Squares of differential operators for a quartic dispersion

(a) On the line, with p = −i d/dx, let H = p⁴ + px²p + x⁴ + x². Enclose E₀, the infimum of ⟨H⟩.
(b) As in (a), with H = p⁴ + 2px²p + x⁴ + x².
(c) As in (a), with H = p⁴ + 4px²p + x⁴ + x².

Bounds are rounded outwards (lower ones down, upper ones up). Gaps and percentages come from the rounded numbers as printed.

(a) H is real, so take ψ real. Products are reduced by parts: ∫fψψ′ = −½∫f′ψ², ∫fψ′ψ″ = −½∫f′ψ′² and ∫fψψ″ = ∫(½f″ψ² − fψ′²).

The squares
  ‖ψ″ − (1/2)x²ψ + (4/5)ψ‖² = ⟨p⁴ + px²p − (8/5)p² + (1/4)x⁴ − (4/5)x² − 9/25⟩
  (3/4)‖x²ψ − (8/15)ψ‖² = ⟨(3/4)x⁴ − (4/5)x² + 16/75⟩
  (8/5)‖ψ′ + (5/4)xψ‖² = ⟨(8/5)p² + (5/2)x² − 2⟩
  (1/10)‖xψ‖² = ⟨(1/10)x²⟩
add up to ⟨H − 161/75⟩, so E₀ ≥ 161/75 > 2.146.

Mixing xψ′ into the squares does better:
  ‖ψ″ + x²ψ + (43/25)xψ′ + (24/25)ψ‖² = ⟨p⁴ + (599/625)px²p − (91/25)p² + x⁴ − (81/25)x² + 794/625⟩
  (26/625)‖xψ′ + (9/13)ψ‖² = ⟨(26/625)px²p − 72/8125⟩
  (91/25)‖ψ′ + (14/13)xψ‖² = ⟨(91/25)p² + (1372/325)x² − 98/25⟩
  (6/325)‖xψ‖² = ⟨(6/325)x²⟩
These add up to ⟨H − 864/325⟩, so E₀ ≥ 864/325 > 2.658.

The state e^(−x²/2) has ⟨p⁴⟩ = 3/4, ⟨px²p⟩ = 3/4, ⟨x⁴⟩ = 3/4 and ⟨x²⟩ = 1/2, so E₀ ≤ 3/4 + 3/4 + 3/4 + 1/2 = 11/4 = 2.75.

So 2.658 ≤ E₀ ≤ 2.750, a gap of 4.2% of the height above the least value of H's Weyl symbol (2.21). Numerically (uncertified) E₀ ≈ 2.7094. On the same scale the lower bounds 2.146 and 2.658 miss it by 25% and 2.3%, and the upper by 1.8%.

(b) The squares
  ‖ψ″ − x²ψ + ψ‖² = ⟨p⁴ + 2px²p − 2p² + x⁴ − 2x² − 1⟩
  2‖ψ′ + (6/5)xψ‖² = ⟨2p² + (72/25)x² − 12/5⟩
  (3/25)‖xψ‖² = ⟨(3/25)x²⟩
add up to ⟨H − 17/5⟩, so E₀ ≥ 17/5 = 3.4.

The state e^(−x²/2) has ⟨p⁴⟩ = 3/4, ⟨px²p⟩ = 3/4, ⟨x⁴⟩ = 3/4 and ⟨x²⟩ = 1/2, so E₀ ≤ 3/4 + 3/2 + 3/4 + 1/2 = 7/2 = 3.5.

So 3.400 ≤ E₀ ≤ 3.500, a gap of 4.0% of the height above the least value of H's Weyl symbol (2.48). Numerically (uncertified) E₀ ≈ 3.4808. On the same scale the lower bound misses it by 3.3%, and the upper by 0.77%.

(c) The squares
  ‖ψ″ − x²ψ + ψ‖² = ⟨p⁴ + 2px²p − 2p² + x⁴ − 2x² − 1⟩
  2‖xψ′‖² = ⟨2px²p⟩
  2‖ψ′ + (6/5)xψ‖² = ⟨2p² + (72/25)x² − 12/5⟩
  (3/25)‖xψ‖² = ⟨(3/25)x²⟩
add up to ⟨H − 17/5⟩, so E₀ ≥ 17/5 = 3.4.

Mixing xψ′ into the squares does better:
  ‖ψ″ + x²ψ + (61/25)xψ′ + (32/25)ψ‖² = ⟨p⁴ + (2471/625)px²p − 5p² + x⁴ − (119/25)x² + 322/625⟩
  (29/625)‖xψ′ + (23/29)ψ‖² = ⟨(29/625)px²p − 138/18125⟩
  5‖ψ′ + (134/125)xψ‖² = ⟨5p² + (17956/3125)x² − 134/25⟩
  (44/3125)‖xψ‖² = ⟨(44/3125)x²⟩
These add up to ⟨H − 3518/725⟩, so E₀ ≥ 3518/725 > 4.852.

The state e^(−x²/2) has ⟨p⁴⟩ = 3/4, ⟨px²p⟩ = 3/4, ⟨x⁴⟩ = 3/4 and ⟨x²⟩ = 1/2, so E₀ ≤ 3/4 + 3 + 3/4 + 1/2 = 5.

So 4.852 ≤ E₀ ≤ 5.000, a gap of 5.1% of the height above the least value of H's Weyl symbol (2.92). Numerically (uncertified) E₀ ≈ 4.9238. On the same scale the lower bounds 3.400 and 4.852 miss it by 52% and 2.5%, and the upper by 2.6%.